Mean inverse distances in the exact ground state of masses 3, 1 and ∞ and charges −1, −1 and 10

In the 3D continuum (ħ = 1), three particles with masses 3, 1 and ∞ and charges −1, −1 and 10 have
H = p₁²/6 + p₂²/2 + 1/r₁₂ − 10/r₁₃ − 10/r₂₃.
E is the bottom of the spectrum, with particle 3 fixed. Bound ⟨1/r₁₂⟩ and ⟨1/r₂₃⟩ in the ground state.

Final and intermediate bounds are rounded outwards (lower ones down, upper ones up), with their coefficients rounded in the safe direction and ⟨r₁₂⟩ up. Percentages come from the printed numbers.

1. A trial state. Any state's mean energy bounds E from above. Put r₁₂ = x + y, r₁₃ = x + z, r₂₃ = y + z, with volume r₁₂r₁₃r₂₃ dx dy dz. For the weight exp(−αx − βy − γz), let Π = αβγ. In units of 1/Π³, the overlap (the integral of 1) is 2(α + β + γ)(αβ + αγ + βγ) − 4Π, and the integral of 1/r₁₂ is 2α²β² + (α + β + γ)Π. By parts, ψ = e^(−F) has ⟨p²⟩ = ⟨∇²F⟩/2. Take ψ = exp(−5r₁₃ − 3r₂₃/2).
ψ² has (α, β, γ) = (10, 3, 13), Π = 390 and overlap 2·26·199 − 4·390 = 8788. 1/r₁₂ gives 2·30² + 10140 = 11940, 1/r₁₃ gives 2·130² + 10140 = 43940 and 1/r₂₃ gives 2·39² + 10140 = 13182.
Then p₁² gives 5·43940 = 219700 and p₂² gives (3/2)·13182 = 19773. The kinetic energy is (1/6)·219700 + (1/2)·19773 = 279019/6 and the net attraction is −11940 + 10·43940 + 10·13182 = 559280.
Multiplying the exponents by λ gives ⟨H⟩ ≤ 5.291667λ² − 63.64132λ. At λ ≈ 6.013, E ≤ −63.64132²/(4·5.291667) ≤ −191.348. That's below the threshold −150, so a ground state exists.

2. Bazley's bound. Without 1/r₁₂ the ground state is exp(−30r₁₃ − 10r₂₃), at −150 − 50 = −200, and the next level is 75/2 higher. The bare ground state has ⟨r₁₂⟩ = 3/60 + 3/20 − (3·30² + 7·30·10 + 3·10²)/(2·40³) = 41/256, so by Cauchy–Schwarz 1/r₁₂ is at least 1/(41/256) times its projector. That lifts this one state and leaves the next level where it is.
E ≥ −200 + min(1/(41/256), 75/2) = −7944/41 ≥ −193.757.

3. Varying the repulsion. The ground state is a trial state for H + s/r₁₂, so a lower bound L on that gives s⟨1/r₁₂⟩ ≥ L + 191.348.
s = −1: L = −200, so ⟨1/r₁₂⟩ ≤ 8.66.
s = −0.5: L = −200 + min((1/2)/0.1602, 75/2) ≥ −196.879, so ⟨1/r₁₂⟩ ≤ 11.1.
s = 2.5: L = −200 + min(3.5/0.1602, 75/2) ≥ −178.153, so ⟨1/r₁₂⟩ ≥ 5.27.
s = 5: L = −200 + min(6.0/0.1602, 75/2) ≥ −162.547, so ⟨1/r₁₂⟩ ≥ 5.76.
s = 8: L = −200 + min(9/0.1602, 75/2) = −162.5, so ⟨1/r₁₂⟩ ≥ 3.60.

4. Varying particle 2's attraction. The same works for H + s/r₂₃. For 1s exponents a and b, ⟨r₁₂⟩ = 3/(2a) + 3/(2b) − (3a² + 7ab + 3b²)/(2(a + b)³).
s = −4: the exponent becomes 14 and ⟨r₁₂⟩ ≤ 0.1206; L = −150 − 14²/2 + min(1/0.1206, 73.5) ≥ −239.709, so ⟨1/r₂₃⟩ ≤ 12.1.
s = −2: the exponent becomes 12 and ⟨r₁₂⟩ ≤ 0.1369; L = −150 − 12²/2 + min(1/0.1369, 54) ≥ −214.696, so ⟨1/r₂₃⟩ ≤ 11.7.
s = 2: the exponent becomes 8 and ⟨r₁₂⟩ ≤ 0.1959; L = −150 − 8²/2 + min(1/0.1959, 24) ≥ −176.896, so ⟨1/r₂₃⟩ ≥ 7.22.
s = 4: the exponent becomes 6 and ⟨r₁₂⟩ ≤ 0.2565; L = −150 − 6²/2 + min(1/0.2565, 13.5) ≥ −164.102, so ⟨1/r₂₃⟩ ≥ 6.81.

5. The virial theorem. The kinetic energy is T = −E ≥ 191.348, and dilating the bare bound −200 limits the attraction to 2√(200T). The repulsion is the attraction less 2T, and that limit falls for T > 50, so ⟨1/r₁₂⟩ ≤ 2(√(200·191.348) − 191.348) ≤ 8.56.

Result: 5.76 ≤ ⟨1/r₁₂⟩ ≤ 8.56 and 7.22 ≤ ⟨1/r₂₃⟩ ≤ 11.7. The trial state has 8.17 and 9.02, and the widths are 34.3% and 49.7% of those, against 1.3% for the energy. A large basis gives 8.26 and 9.24 (uncertified).

Second case. Three particles with masses 3, 1 and ∞ and charges −1/2, −1 and 10 have
H = p₁²/6 + p₂²/2 + 1/(2r₁₂) − 5/r₁₃ − 10/r₂₃.

1. A trial state. Take ψ = exp(−3r₁₃/2 − r₂₃).
ψ² has (α, β, γ) = (3, 2, 5), Π = 30 and overlap 2·10·31 − 4·30 = 500. 1/r₁₂ gives 2·6² + 300 = 372, 1/r₁₃ gives 2·15² + 300 = 750 and 1/r₂₃ gives 2·10² + 300 = 500.
Then p₁² gives (3/2)·750 = 1125 and p₂² gives 500. The kinetic energy is (1/6)·1125 + (1/2)·500 = 875/2 and the net attraction is −(1/2)·372 + 5·750 + 10·500 = 8564.
Multiplying the exponents by λ gives ⟨H⟩ ≤ 0.875λ² − 17.128λ. At λ ≈ 9.787, E ≤ −17.128²/(4·0.875) ≤ −83.819. That's below the threshold −50, so a ground state exists.

2. Bazley's bound. Without 1/(2r₁₂) the ground state is exp(−15r₁₃ − 10r₂₃), at −75/2 − 50 = −175/2, and the next level is 225/8 higher. The bare ground state has ⟨r₁₂⟩ = 3/30 + 3/20 − (3·15² + 7·15·10 + 3·10²)/(2·25³) = 0.1852, so by Cauchy–Schwarz 1/(2r₁₂) is at least (1/2)/0.1852 times its projector.
E ≥ −175/2 + min((1/2)/0.1852, 225/8) = −78525/926 ≥ −84.801.

3. Varying the repulsion. The ground state is a trial state for H + s/r₁₂, so a lower bound L on that gives s⟨1/r₁₂⟩ ≥ L + 83.819.
s = −0.5: L = −175/2 = −87.5, so ⟨1/r₁₂⟩ ≤ 7.37.
s = −0.25: L = −175/2 + min((1/4)/0.1852, 225/8) ≥ −86.151, so ⟨1/r₁₂⟩ ≤ 9.33.
s = 2.4: L = −175/2 + min(2.9/0.1852, 225/8) ≥ −71.842, so ⟨1/r₁₂⟩ ≥ 4.99.
s = 4.7: L = −175/2 + min(5.2/0.1852, 225/8) ≥ −59.423, so ⟨1/r₁₂⟩ ≥ 5.19.
s = 7.3: L = −175/2 + min(7.8/0.1852, 225/8) = −59.375, so ⟨1/r₁₂⟩ ≥ 3.34.

4. Varying particle 2's attraction. The same works for H + s/r₂₃.
s = −3: the exponent becomes 13 and ⟨r₁₂⟩ ≤ 0.1574; L = −75/2 − 13²/2 + min((1/2)/0.1574, 28.125) ≥ −118.824, so ⟨1/r₂₃⟩ ≤ 11.7.
s = −1: the exponent becomes 11 and ⟨r₁₂⟩ ≤ 0.1740; L = −75/2 − 11²/2 + min((1/2)/0.1740, 28.125) ≥ −95.127, so ⟨1/r₂₃⟩ ≤ 11.4.
s = 1: the exponent becomes 9 and ⟨r₁₂⟩ ≤ 0.1993; L = −75/2 − 9²/2 + min((1/2)/0.1993, 28.125) ≥ −75.492, so ⟨1/r₂₃⟩ ≥ 8.32.
s = 3: the exponent becomes 7 and ⟨r₁₂⟩ ≤ 0.2412; L = −75/2 − 7²/2 + min((1/2)/0.2412, 18.375) ≥ −59.928, so ⟨1/r₂₃⟩ ≥ 7.96.

5. The virial theorem. The kinetic energy is T = −E ≥ 83.819, and dilating the bare bound −175/2 limits the attraction to 2√((175/2)T). The repulsion is the attraction less 2T, and that limit falls for T > 175/8, so ⟨1/r₁₂⟩ ≤ 2(√((175/2)·83.819) − 83.819)/(1/2) ≤ 7.29.

Result: 5.19 ≤ ⟨1/r₁₂⟩ ≤ 7.29 and 8.32 ≤ ⟨1/r₂₃⟩ ≤ 11.4. The trial state has 7.28 and 9.79, and the widths are 28.8% and 31.5% of those, against 1.2% for the energy. A large basis gives 7.19 and 9.76 (uncertified).